19 + 8 unequal charges on the sphere S² with the Yukawa repulsion exp(−2r)/r

27 classical particles lie on the unit sphere in ℝ³: 19 of kind A with charge q = 1 and 8 of kind B with charge q = 6. A pair at chord distance r has the energy qq′ times exp(−2r)/r. Enclose the lowest total energy E₀.

Bounds are rounded outwards (lower ones down, upper ones up). Unless stated otherwise, gaps come from the printed bounds, and shares of the gap are rounded so that they add up.

Write exp(−2r)/r as f(t), with t = x·y = 1 − r²/2. The zonal polynomials of S² are P₁ = t, P₂ = (3t² − 1)/2, P₃ = (5t³ − 3t)/2, P₄ = (35t⁴ − 30t² + 3)/8, … By the addition theorem, Σ_ij z_i z_j P_k(t_ij) ≥ 0 for any weights z.

First take z = q. Then any h = Σ c_k P_k ≤ f with c₁, c₂, … ≥ 0 gives E₀ ≥ [4489c₀ − 307h(1)]/2, as Σq = 67 and Σq² = 307. That is the Delsarte–Yudin problem for M = 4489/307 ≈ 14.622 equal particles. If their low multipoles vanished, a particle's partners would have Σ t^j = M⟨t^j⟩ − 1, with the uniform average ⟨t^j⟩, that is −1, 3.874, −1, 1.9244, −1, 1.0889, … The best h of degree m touches f at the nodes t of their Gauss or Radau rule, with weights w, and proves 153.5 Σ w f. The table uses the unrounded t and w.
m | t (w) | f(t) | lower bound
1 | −0.073 (13.62) | 0.03643 | 76.1
2 | −1 (3.34), 0.228 (10.28) | 0.009158, 0.06700 | 110.4
3 | −0.623 (6.54), 0.434 (7.08) | 0.01512, 0.1121 | 136.9
4 | −1 (1.38), −0.391 (6.53), 0.512 (5.72) | 0.009158, 0.02135, 0.1404 | 146.5
5 | −0.842 (2.92), −0.234 (5.61), 0.542 (5.1) | 0.01121, 0.02751, 0.1542 | 149.4

A single h touches f at the same t for all pairs, whatever their charges. Instead give pairs of the kinds a and b their own h_ab = c_ab + Σ G_k[a, b] P_k ≤ f. If the matrices G_k are positive semidefinite, each multipole term T_k = ½ Σ_ij q_i q_j G_k[a_i, a_j] P_k(t_ij) is nonnegative, and E is a constant plus Σ_pairs qq′(f − h_ab) + Σ T_k. A certificate of degree 4, checked in interval arithmetic, is
h_AA = 0.11165 + 0.2598 P₁ + 0.2442 P₂ + 0.1881 P₃ + 0.1012 P₄
h_AB = 0.10788 + 0.2078 P₁ + 0.1739 P₂ + 0.1036 P₃ + 0.0387 P₄
h_BB = 0.09521 + 0.1663 P₁ + 0.1239 P₂ + 0.0586 P₃ + 0.0148 P₄
The G_k pass an exact positivity test, with determinants 2.4×10⁻⁵, 1.5×10⁻⁵, 0.00029, 7.0×10⁻⁸. The constant is qq′c_ab for each pair, less ½q² Σ_k G_k[a, a] for each particle:
E₀ ≥ 171 × 0.11165 + 912 × 0.10788 + 1008 × 0.09521 − 9.5 × 0.7933 − 144 × 0.3636 = 153.55564.

Semidefinite programs give the best certificates. The middle columns are the dual optimum's nearest shell with at least 0.05 partners, as t (partners), and are uncertified.
degree | A around A | A around B | B around B | lower bound | seconds
1 | 0.034 (18) | −0.041 (19) | −0.12 (7) | 76.6 | 0.07
2 | 0.376 (14.76) | 0.273 (13.68) | 0.156 (5.47) | 111.9 | 0.1
4 | 0.724 (9.24) | 0.572 (6.33) | 0.393 (3.69) | 153.6 | 0.2
6 | 0.831 (5.02) | 0.633 (5.84) | 0.396 (3.38) | 163.44 | 0.3
9 | 0.863 (2.06) | 0.684 (6.56) | 0.412 (1.82) | 167.124 | 0.4
15 | 0.862 (1.89) | 0.693 (6.36) | 0.425 (1.5) | 167.536 | 0.8
24 | 0.862 (1.88) | 0.693 (6.37) | 0.425 (1.5) | 167.539 | 1.6

The best of 800 numerical descents (point group C1) has its nearest pairs in these ranges (up to four in a row).
pairs | t (partners) | energy of all such pairs
A around A | 0.89 to 0.83 (2.32), 0.64 to −0.2 (8.95), −0.28 to −0.58 (3.47), −0.68 to −1 (3.26) | 22.836
A around B | 0.72 to 0.62 (5.63), 0.41 to 0.17 (3.13), −0.06 to −0.39 (4.75), −0.46 to −0.77 (4.13) | 92.994
B around B | 0.46 to 0.41 (2), 0.06 to −0.04 (2.25), −0.41 (0.25), −0.49 to −0.55 (1) | 52.141
So 167.539 ≤ E₀ ≤ 167.971. Relative to the upper bound, the gap is 11% with a single h of degree 5, and with matrices 54% at degree 1, 33% at 2, 8.6% at 4, 2.7% at 6, 0.50% at 9, 0.26% at 15 and 0.26% at 24.

From unrounded values, the last gap comes from f − h on AB pairs (20%), f − h on AA pairs (14%), T₃ (12%), T₁ (10%) and other terms, each no larger (44% in all). In the degree-24 certificate, the top eigenvectors of G₁, G₂, …, times the charges, weight a B 4.27, 3.61, 2.81, 1.92, 1.02, 0.16, −0.6, −1.2 times as much as an A, against the charge ratio 6.